Bazley's bounds for two charged anyons with statistics parameter 1/4 in a trap

Two anyons in a plane gain the phase exp(iπα), α = 1/4, on exchange, and their wavefunction vanishes at contact. They have H = ½(p₁² + p₂² + r₁² + r₂²) + V in oscillator units, with V = 3/r at distance r. E is the third level with relative angular momentum α and an unexcited centre of mass.

Bounds are rounded outwards (lower ones down, upper ones up). Gaps and other percentages come from the printed numbers.

Write the state as f(r) times the free r^(1/4) exp(−r²/4). On f, H = 9/4 + K + V, and means ⟨…⟩ have the weight r^(3/2) exp(−r²/2). Here Krᵏ = k rᵏ − k(k + 1/2) rᵏ⁻², so Kr² = −5 + 2r² and Kr⁴ = −18r² + 4r⁴. ⟨Krᵏ⟩ = 0 and ⟨r⟩ = μ = √2 Γ(7/4)/Γ(5/4) ≈ 1.433966 give ⟨r²⟩ = 5/2, ⟨r³⟩ = (7/2)μ, ⟨r⁴⟩ = 45/4, ⟨r⁵⟩ = (77/4)μ, ⟨r⁶⟩ = 585/8, ⟨r⁷⟩ = (1155/8)μ, ⟨r⁸⟩ = 9945/16 and ⟨r⁹⟩ = (21945/16)μ.

K has eigenfunctions f₀ = 1, f₁ = 1 − (2/5)r² and f₂ = 1 − (4/5)r² + (4/45)r⁴, at 0, 2 and 4, and ⟨f₁²⟩ = ⟨1 − (4/5)r² + (4/25)r⁴⟩ = 1 − 2 + 9/5 = 4/5 and ⟨f₂²⟩ = ⟨1 − (8/5)r² + (184/225)r⁴ − (32/225)r⁶ + (16/2025)r⁸⟩ = 1 − 4 + 46/5 − 52/5 + 221/45 = 32/45. If P projects on the first n, Schwarz's inequality gives Bazley's V ≥ P(PV⁻¹P)⁻¹P. K plus this smaller operator is an n × n matrix with all other levels untouched, so its levels are lower bounds. V⁻¹ = r/3 needs
⟨f₀|r|f₀⟩ = ⟨r⟩ = μ
⟨f₀|r|f₁⟩ = ⟨r − (2/5)r³⟩ = μ − (7/5)μ = −(2/5)μ
⟨f₁|r|f₁⟩ = ⟨r − (4/5)r³ + (4/25)r⁵⟩ = μ − (14/5)μ + (77/25)μ = (32/25)μ
⟨f₀|r|f₂⟩ = ⟨r − (4/5)r³ + (4/45)r⁵⟩ = μ − (14/5)μ + (77/45)μ = −(4/45)μ
⟨f₁|r|f₂⟩ = ⟨r − (6/5)r³ + (92/225)r⁵ − (8/225)r⁷⟩ = μ − (21/5)μ + (1771/225)μ − (77/15)μ = −(104/225)μ
⟨f₂|r|f₂⟩ = ⟨r − (8/5)r³ + (184/225)r⁵ − (32/225)r⁷ + (16/2025)r⁹⟩ = μ − (28/5)μ + (3542/225)μ − (308/15)μ + (1463/135)μ = (976/675)μ.
Normalized, V⁻¹ ≈ [[0.4780, −0.2138, −0.05038], [−0.2138, 0.7648, −0.2929], [−0.05038, −0.2929, 0.9719]], which is inverted before rounding.
For n = 3, inverting and adding K gives [[2.513, 0.851, 0.387], [0.851, 3.766, 0.576], [0.387, 0.576, 5.223]], with third eigenvalue 5.570 < 6, so E − 9/4 ≥ 5.570.

Rayleigh–Ritz in the same functions gives upper bounds. Here are the bounds on E − 9/4, with gaps relative to V's shift of this level, about 1.76.
n | lower | upper | gap
3 | 5.570 | 7.115 | 88%
4 | 5.667 | 5.835 | 9.5%
8 | 5.724 | 5.781 | 3.2%
16 | 5.745 | 5.771 | 1.5%
32 | 5.754 | 5.767 | 0.74%
The last step divides the gap by 1.5/0.74 ≈ 2.0 ≈ 2^1.0, and 83% of the rest is the lower bound's, measured from the middle of the final enclosure. Even functions miss the cusp f′(0)/f(0) = 2. Inner projections and Rayleigh–Ritz on 8 powers of r, odd ones included (30 ms), give 5.7647862035 ≤ E − 9/4 ≤ 5.7647862111. Altogether 8.0147862035 ≤ E ≤ 8.0147862111.